Torsional levels of vinyl thiocyanate

Let φ be the C–C–S–C dihedral angle of vinyl thiocyanate (SMILES C=CSC#N). In cm⁻¹, on 2π-periodic functions,

H = −(d/dφ)F(d/dφ) + V, F = 1.68 + 0.36 cos φ + 0.35 cos 2φ + 0.06 cos 3φ,
V = 617 + 52 cos φ − 376 cos 2φ − 263 cos 3φ − 13 cos 4φ − 17 cos 5φ.

V was fitted to MP2/def2-TZVP energies along a relaxed scan (rms error 1 cm⁻¹), and F to the inverse reduced moment of inertia; the rounded numbers define H. Let E₀ < E₁ < … be the levels whose states are even in φ. Bound the ground level E₀ and the spacings above it, and find what they prove about the shape of vinyl thiocyanate. All claims are about this model, not about experiment.

Bounds, including derived ones, the tabulated min U and any figure marked "at least", are rounded outwards (lower ones down, upper ones up). Percentages come from the printed numbers.

Between 0° and 180°, V peaks at 69° (1131.7) and 180° (456.0). The well at 0° has V = 0.00 and V″ = 4452.0, so its harmonic quantum is √(2·2.4500·4452.0) = 147.70 and its harmonic ground level 73.85. The well at 145° has V = 370.76 and V″ = 1432.7, so its harmonic quantum is √(2·1.5204·1432.7) = 66.00 and its harmonic ground level 403.76.

For any S(φ), Barta's inequality with exp S gives E₀ ≥ min U, where U = V − (FS′)′ − FS′². A cosine series S makes U a polynomial in cos φ, whose minimum is checked by Sturm's theorem.

S = 20.7 cos φ gives U ≈ 294.6 + 51.0 cos φ − 84.8 cos 2φ − 226.4 cos 3φ + 27.0 cos 4φ − 10.6 cos 5φ, with the minima 50.7 at 0° and 51.0 at 129°.

S = 23.44 cos φ + 1.43 cos 2φ gives a U with the minima 71.331 at 7° and 71.593 at 124°.

S = 24.39179 cos φ + 2.04228 cos 2φ − 0.371205 cos 3φ gives a U with the minima 71.58916 at 0°, 71.58918 at 13° and 71.58957 at 111°.

cosines in S | best min U found | distance to the upper bound 71.592128, relative to the zero-point energy 71.6 | time
1 | 50.7 | 29% | 90 ms
2 | 71.33 | 0.37% | 100 ms
3 | 71.5891 | 0.0042% | 200 ms
4 | 71.592110 | 2.5×10⁻⁵% | 300 ms

Excited levels need another argument. Keep cos mφ for m ≤ M. Within the omitted waves H ≥ 1.31m², and only the first 5 of them couple back, so a finite matrix bounds every level from below. That floor passes E₂ only from m ≈ √(401.2/1.31) = 17.5. The upper ends are Ritz values, and the results after this table use M = 30.

M | E₀ | E₂ | time
6 | [−77, 106] | [94, 459] | 7 ms
12 | [65.7, 72.4] | [190, 402] | 10 ms
18 | [71.5885, 71.5939] | [401.1691, 401.1740] | 10 ms
24 | [71.592126, 71.592128] | [401.173853, 401.173855] | 20 ms
30 | [71.592127, 71.592128] | [401.173853, 401.173855] | 30 ms

In this table Barta's bound with 4 cosines is passed at M = 24. The lowest harmonic level, 73.85, is too high by at least 2.2.

With E₁ in [346.2396, 346.2397], the spacing E₁ − E₀ is 274.64 to 274.65. The same truncation works in the other sector, where the bounds are subtracted before rounding. Among sin mφ, the lowest level is 140.85 to 140.86 above E₀. E₀ is about 384.4 below the lowest peak, at 180°.

Which levels belong to the well at 145°? A Ritz vector's residual, over the certified distance to the neighbouring levels, bounds the error in any probability (Davis–Kahan), here by 8×10⁻⁵. The weights from 69° to 180°, with its symmetric images, are:

level | energy | weight
E₀ | [71.592127, 71.592128] | ≤ 0.001
E₁ | [346.2396, 346.2397] | ≤ 0.001
E₂ | [401.173853, 401.173855] | ≥ 0.999

So E₂ is the first of these levels to lie mostly in that range, and it is below the well's rim, 1131.7. That conformer of vinyl thiocyanate is 329.58 to 329.59 cm⁻¹ above the ground level. Against the well at 0°, the minima alone would say 370.76, and the harmonic levels 329.91.

Gaps and ratios use the printed bounds unless stated. Intermediate decimals and uncertified values are each rounded from full precision.